Frenkel–Kontorova chain in the potential (1 − cos x) + 0.4(1 − cos 2x)

An infinite classical chain has atoms at real positions xᵢ, measured as phases of the substrate (radians in H), and H = Σ [W(xᵢ₊₁ − xᵢ) + V(xᵢ)], with W(d) = (d − a)²/2 and V(x) = (1 − cos x) + 0.4(1 − cos 2x). Bound the least energy per site, E₀, over all configurations and mean spacings, for a = 30°, 65°, 80°, 105°, 150° and 155°.

Bounds are rounded outwards (lower ones down, upper ones up). Gaps come from the printed bounds.

Give the link from x to y the energy W(y − x) + (V(x) + V(y))/2 + u(y) − u(x). For any bounded u the last two terms telescope, so the cheapest link bounds E₀ from below. The symmetry (x, y) → (−y, −x) allows an odd u, so take u = Σ bₘ sin mx, with m = 1 to n. A linear program chooses the bₘ, and interval arithmetic on a refined grid, with a bound on the curvature between its points, proves each minimum. By periodicity only |y − x − a| ≤ π matters.

For a = 30°, the trial state, from a search of periodic ones, has every x = 0°. It gives E₀ ≤ 0.13708, while states with mean steps of 51.4° and 60° lie 636% and 742% higher (such comparisons use unrounded energies, and omit rivals with periods over 7 sites, which can lie closer or slightly lower). With u = 0 a cheapest link runs from about −9° to 9°, and changes sin x by 0.31, which a chain cannot do on average. Percentages are relative to the upper bound.

n | bₘ | lower bound | gap
0 | – | 0.0538 | 61%
1 | 0.53 | 0.13706 | 0.015%

For a = 65°, the trial state has every x = 0°. It gives E₀ ≤ 0.64351, while states with mean steps of 51.4° and 60° lie 50% and 59% higher. With u = 0 a cheapest link runs from about −20° to 20°, and changes sin x by 0.68.

n | bₘ | lower bound | gap
0 | – | 0.249 | 61%
1 | 1.0796 | 0.64257 | 0.15%

For a = 80°, the trial state has every x = 0°. It gives E₀ ≤ 0.97478, while states with mean steps of 51.4° and 60° lie 9.0% and 11% higher. With u = 0 a cheapest link runs from about −25° to 25°, and changes sin x by 0.85.

n | bₘ | lower bound | gap
0 | – | 0.373 | 62%
1 | 0.836 | 0.8777 | 10%
2 | 0.782, 0.165 | 0.9498 | 2.6%
3 | 0.774, 0.165, 0.095 | 0.97475 | 0.0031%

For a = 105°, the trial state takes x = 0°, 48.7°, 185.9°, 326.5°, 393.5°, 534.1°, 671.3° and repeats 720° further on, a mean step of 102.9°. It gives E₀ ≤ 1.18520, while states with mean steps of 120° and 90° lie 0.18% and 0.30% higher. With u = 0 a cheapest link runs from about −34° to 34°, and changes sin x by 1.1.

n | bₘ | lower bound | gap
0 | – | 0.629 | 47%
1 | 0.5 | 1.1198 | 5.5%
2 | 0.464, 0.024 | 1.1262 | 5.0%
3 | 0.357, 0.003, 0.083 | 1.1627 | 1.9%
5 | not listed | 1.17622 | 0.76%
8 | not listed | 1.18508 | 0.010%

For a = 150°, the trial state takes x = 0°, 180° and repeats 360° further on, a mean step of 180°. It gives E₀ ≤ 1.13708, while states with mean steps of 154.3° and 144° lie 3.6% and 5.3% higher. With u = 0 a cheapest link runs from about 4° to 159°, and changes sin x by 0.29.

n | bₘ | lower bound | gap
0 | – | 1.025 | 9.9%
1 | 0.1 | 1.0388 | 8.6%
2 | 0.114, −0.139 | 1.1075 | 2.6%
3 | 0.283, −0.197, −0.081 | 1.13048 | 0.58%
5 | not listed | 1.13702 | 0.0053%

For a = 155°, the trial state takes x = 0°, 180° and repeats 360° further on, a mean step of 180°. It gives E₀ ≤ 1.09520, while states with mean steps of 154.3° and 144° lie 7.3% and 11% higher. With u = 0 a cheapest link runs from about 3° to 163°, and changes sin x by 0.24.

n | bₘ | lower bound | gap
0 | – | 1.0178 | 7.1%
1 | 0.08 | 1.0270 | 6.2%
2 | 0.065, −0.151 | 1.08619 | 0.82%
3 | 0.205, −0.217, −0.067 | 1.09502 | 0.016%

The lower bounds took 5 s.